Ground-state bootstrap of a triangle of quartic oscillators

On the whole of ℝ³, with ħ = 1, H = p_x² + 0.5p_y² + 0.5p_z² + V and
  V = (x⁴ + y⁴ + z⁴) + (y − z)² + [(x² − y²)² + (x² − z²)²].
Bound the ground energy E₀ on both sides.

Bounds, including derived ones, are rounded outwards (lower ones down, upper ones up). Widths, growth factors and percentages come from the printed numbers.

Expanded, V = 3x⁴ − 2x²y² − 2x²z² + 2y⁴ + 2z⁴ + y² − 2yz + z². The ground state is invariant under x → −x, (y, z) → (−y, −z) and (y, z) → (z, y). The partial derivatives of V are
  V_x = 12x³ − 4xy² − 4xz²
  V_y = −4x²y + 8y³ + 2y − 2z
  V_z = −4x²z + 8z³ − 2y + 2z
Stationarity, ⟨[H, O]⟩ = 0, gives
  O = xp_x: ⟨p_x²⟩ = 6⟨x⁴⟩ − 2⟨x²y²⟩ − 2⟨x²z²⟩
  O = yp_y: ⟨p_y²⟩ = −4⟨x²y²⟩ + 8⟨y⁴⟩ + 2⟨y²⟩ − 2⟨yz⟩
So E₀ = ⟨ε⟩, with ε = 9x⁴ − 6x²y² − 6x²z² + 6y⁴ + 6z⁴ + 2y² − 4yz + 2z².

Every state has ⟨O†O⟩ ≥ 0, and the ground state also has ⟨O†[H, O]⟩ ≥ 0, as O cannot lower its energy. For O = ∂_x + W, with a polynomial W, these are ⟨P⟩ ≥ 0 and ⟨N⟩ ≥ 0, where
  P = 0.5xV_x + W² − W_x, N = ½V_xx − 2WV_x + W_x² + 0.5W_y² + 0.5W_z², and likewise in the other variables, with their own ⟨p²⟩ from above as the first term of P.

From below:
  O = ∂_x + 1.1x: P₁ = 6x⁴ − 2x²y² − 2x²z² + 1.21x² − 1.1
  O = ∂_y + 1.6y − 0.6z: P₂ = −4x²y² + 8y⁴ + 4.56y² − 3.92yz + 0.36z² − 1.6
  O = ∂_z − 0.6y + 1.6z: P₃ = −4x²z² + 8z⁴ + 0.36y² − 3.92yz + 4.56z² − 1.6
  ε − P₁ − 0.5P₂ − 0.5P₃ = 3x⁴ − 2x²y² − 2x²z² + 2y⁴ + 2z⁴ − 1.21x² − 0.46y² − 0.08yz − 0.46z² + 2.7
This equals 2.23 + vᵀGv, where the positive pivots of G's Gaussian elimination show that it is a sum of squares:
  v = (z², yz, y², x², 1), G = [2, 0, −0.1, −1, −0.23; 0, 0.2, 0, 0, −0.04; −0.1, 0, 2, −1, −0.23; −1, 0, −1, 3, −0.605; −0.23, −0.04, −0.23, −0.605, 0.47], pivots ≈ 2.0, 0.20, 2.0, 1.9, 0.038
Hence E₀ ≥ 2.23.

From above:
  O = ∂_x + 3.4x: N₄ = −81.6x⁴ + 27.2x²y² + 27.2x²z² + 18x² − 2y² − 2z² + 11.56
  O = ∂_y + 3.8y + 0.1z: N₅ = 30.4x²y² + 0.8x²yz − 60.8y⁴ − 1.6y³z − 2x² − 3.2y² + 14.8yz + 0.4z² + 8.225
  O = ∂_z + 0.1y + 3.8z: N₆ = 0.8x²yz + 30.4x²z² − 1.6yz³ − 60.8z⁴ − 2x² + 0.4y² + 14.8yz − 3.2z² + 8.225
  −ε − 0.15N₄ − 0.14N₅ − 0.14N₆ = 3.24x⁴ − 2.336x²y² − 0.224x²yz − 2.336x²z² + 2.512y⁴ + 0.224y³z + 0.224yz³ + 2.512z⁴ − 2.14x² − 1.308y² − 0.144yz − 1.308z² − 4.037
This equals −5.8 + vᵀGv:
  v = (z², yz, y², x², 1), G = [2.512, 0.112, −0.03, −1.168, −0.654; 0.112, 0.06, 0.112, −0.112, −0.072; −0.03, 0.112, 2.512, −1.168, −0.654; −1.168, −0.112, −1.168, 3.24, −1.07; −0.654, −0.072, −0.654, −1.07, 1.763], pivots ≈ 2.5, 0.055, 2.3, 2.1, 0.085
Hence E₀ ≤ 5.8.

Give weight 1 to x, y and z and weight 2 to each momentum. Both conditions, for all O up to a total weight, and stationarity, for products of two such O, form a semidefinite program in the moments. Its least and greatest ⟨H⟩ bound E₀, and its duals are checked exactly. The width between the bounds is relative to the zero-point energy, E₀ − min V ≈ 3.38.

constraints | free moments | lower | upper | width | seconds
⟨V⟩ with position moments only | 9 | 0 | none | — | 0.06
weight 2, without ⟨O†[H, O]⟩ ≥ 0 | 9 | 2.29 | none | — | 0.07
weight 2 (13 operators) | 9 | 2.29 | 5.68 | 1.0 | 0.1
weight 3 (32 operators) | 22 | 3.362 | 3.52 | 0.047 | 0.2
weight 4 (71 operators) | 43 | 3.37567 | 3.3791 | 0.0010 | 0.6
weight 5 (140 operators) | 81 | 3.3758163 | 3.375831 | 4.3×10⁻⁶ | 2
weight 6 (259 operators) | 137 | 3.37581773 | 3.37581783 | 3.0×10⁻⁸ | 21

Trial states give E₀ ≤ 3.423 (Hartree product) and E₀ ≤ 3.37581775 (24 oscillator states a variable). The bootstrap's upper bound passes the first at weight 4.

With constraints left out at weight 4, each bound's distance from the opposite end of the best interval, [3.37581773, 3.37581775], grows by the factor in brackets:

restriction | lower | upper
no product of two momenta | 3.3748 (×6.9) | 3.3801 (×1.3)
no O above weight 2 mixes three variables | 3.37565 (×1.1) | 3.3794 (×1.1)
⟨O†O⟩ only to weight 3 | 3.364 (×80) | 3.430 (×17)
no O of weight 4 acts on x | 3.3676 (×56) | 3.470 (×29)
no O of weight 4 acts on y or z | 3.3684 (×50) | 3.456 (×24)

The same constraints bound other means. The further columns are uncertified.

mean of | certified at weight 4 | a loose optimum at weight 2, without ⟨O†[H, O]⟩ ≥ 0 | Hartree product state
x² | [0.2737, 0.2755] | 0.45 | 0.27
y² | [0.22273, 0.22355] | 0.35 | 0.21
x²y² | [0.06447, 0.06524] | 0.16 | 0.058
yz | [0.04158, 0.04224] | 0.13 | 0 within 10⁻⁴
x⁴ | [0.20039, 0.20094] | 0.20 | 0.20
p_x² | [0.9438, 0.9455] | 0.56 | 0.95

The covariance of x² and y² is in [0.0028, 0.0043], so they are correlated. The variance of x is at least 0.273, so the dipole sum rule makes its polarizability at least 2 × 0.273² ≥ 0.149. A Gaussian with variances 0.26, 0.21 and 0.21 gives E₀ ≤ 3.492, above the best upper bound by 3.4% of the zero-point energy.